How a Zeeman field on N1 polarizes the rest of 3-fluoropyridine

3-Fluoropyridine, C₅H₄FN, is the planar ring N–CH–C(F)–CH–CH–CH, numbered 1 to 6 in that order, with F7 on C3. The ring atoms lie on a circle in the yz plane, with z pointing from its centre to N1 and numbers increasing from +z towards +y, and outside bonds are radial. It has N1–C2 = 1.33, C2–C3 = 1.40, C3–C4 = 1.39, C4–C5 = 1.40, C5–C6 = 1.40, C6–N1 = 1.33, C3–F7 = 1.34 and C–H = 1.09 Å. Ĥ is the Coulomb Hamiltonian of 8 π electrons (42 more are frozen) in 7 orbitals: π₁² π₂² π₃² π₄² of Hartree–Fock (RHF) in cc-pVDZ, and the 3 virtual π combinations closest to the STO-3G space. Its rounded integrals define a finite-basis problem, not the continuum one. Energies are in Eh, with totals counted from E(RHF) = −345.565 Eh. The Fock levels are π₁ −0.703 (84% on F7), π₂ −0.546 (28% on N1), π₃ −0.391 (38% on C4), π₄ −0.351 (27% on C6), π₅ 0.199 (33% on C4), π₆ 0.213 and π₇ 0.435. Percentages are uncertified weights of orbitals on atoms and, below, of vectors in excitations i → a of the RHF determinant (only the largest are listed).

ψ is the lowest of 490 ¹A′ states (in Cs), with energy E₀. Let O_b be the π spin S_z on atom b, in Löwdin-orthogonalized projections of the valence STO-3G functions. Adding −εO_a to Ĥ, where a is N1, changes ⟨O_b⟩ by εR_b to first order. Bound R_b, first when b is C4. Bounds are rounded outwards. Widths are taken from the printed bounds; other table entries, intermediate steps and diagnostics use unrounded values.

As an exception, the self-response's ratio to the uncoupled one comes from the printed numbers. Its range is rounded outwards.

R_b = 2⟨f|K⁻¹|g⟩, where K = Ĥ − E₀, and f and g are O_aψ and O_bψ, both triplets. An untimed diagonalization, then verified, supplies ψ and the gap in K ⪰ Δ for each symmetry in which f has a part:
symmetry | states | lowest state | Δ | f consists of | ‖f‖ | ‖g‖ | ⟨f, g⟩
³A′ | 588 | 51% π₄ → π₆ | 0.188 | 31% π₃ → π₅ and 29% π₂ → π₅ | 0.3999 | 0.3986 | −0.0282

For any x and y, with residuals r = f − Kx and s = g − Ky, J = ⟨f, y⟩ + ⟨x, s⟩ is off by ⟨r|K⁻¹|s⟩. As ‖2K⁻¹ − 1/Δ‖ ≤ 1/Δ, R_b lies in 2J + (⟨r, s⟩ ± ‖r‖‖s‖)/Δ (Barnsley–Robinson). With x = y = 0 this is (−0.02820 ± 0.3999×0.3986)/0.188 ≈ [−1.00, 0.70]. Taking x = f/ω, with f's mean excitation energy ω = 0.297, and y likewise, gives −0.3873 + (−0.008970 ± 0.1681×0.1703)/0.188 ≈ [−0.59, −0.28]. Later rows make J stationary in larger spaces: the span of O_cψ over all atoms c, or excitations of the determinant. Widths are relative to the uncertified R_b = −0.460.
x and y | dimension | ms | 2J | centre shift | ± | R_b | relative width | R_a
x = y = 0 | 0 | 3 | 0 | −0.15 | 0.848 | [−1.00, 0.70] | 370% | [0.00, 1.71]
x ∝ f, y ∝ g | 1 | 4 | −0.387 | −0.048 | 0.152 | [−0.59, −0.28] | 67% | [1.07, 1.38]
span of all O_cψ | 6 | 4 | −0.389 | −0.103 | 0.151 | [−0.65, −0.34] | 67% | [1.11, 1.42]
singles | 12 | 8 | −0.317 | −0.306 | 0.69 | [−1.32, 0.07] | 302% | [0.87, 2.21]
up to doubles | 96 | 8 | −0.332 | −0.283 | 0.61 | [−1.23, 0.00] | 267% | [0.96, 2.15]
up to triples | 312 | 10 | −0.456 | −0.022 | 0.06 | [−0.54, −0.41] | 28% | [1.20, 1.32]
up to quadruples | 510 | 17 | −0.4566 | −0.0198 | 0.0301 | [−0.507, −0.446] | 13% | [1.207, 1.264]
up to quintuples | 582 | 20 | −0.4604943 | −0.0000035 | 0.0000053 | [−0.460504, −0.460492] | 0.0026% | [1.212727, 1.212735]

The 6 vectors made from the correlated ψ give an interval 4.0 times narrower than the 96 excitations of the determinant.

For all atoms, beside the uncertified sum over uncoupled RHF orbitals:
b | bonds from N1 | ⟨f, g⟩ | uncoupled | x ∝ f, y ∝ g | span of all O_cψ | up to quintuples | first of all the trial spaces to fix the sign
N1 | 0 | 0.1599 | 0.340 | [1.07, 1.38] | [1.11, 1.42] | [1.212727, 1.212735] | x ∝ f, y ∝ g
C2 | 1 | −0.0827 | −0.142 | [−0.85, −0.53] | [−0.89, −0.57] | [−0.688684, −0.688673] | x ∝ f, y ∝ g
C6 | 1 | −0.0821 | −0.140 | [−0.84, −0.52] | [−0.88, −0.56] | [−0.681401, −0.681391] | x ∝ f, y ∝ g
C3 | 2 | 0.0154 | 0.004 | [0.06, 0.45] | [0.17, 0.47] | [0.288719, 0.288741] | x ∝ f, y ∝ g
C5 | 2 | 0.0166 | 0.005 | [0.13, 0.45] | [0.18, 0.50] | [0.308942, 0.308950] | x ∝ f, y ∝ g
C4 | 3 | −0.0282 | −0.068 | [−0.59, −0.28] | [−0.65, −0.34] | [−0.460504, −0.460492] | x ∝ f, y ∝ g
F7 | 3 | 0.0010 | 0.0003 | [−0.007, 0.037] | [0.005, 0.039] | [0.020158, 0.020170] | span of all O_cψ

Alternation of the sign with the number of bonds provably fails at F7. By the best bounds on R_a, the self-response is 3.56 to 3.57 times the uncoupled one.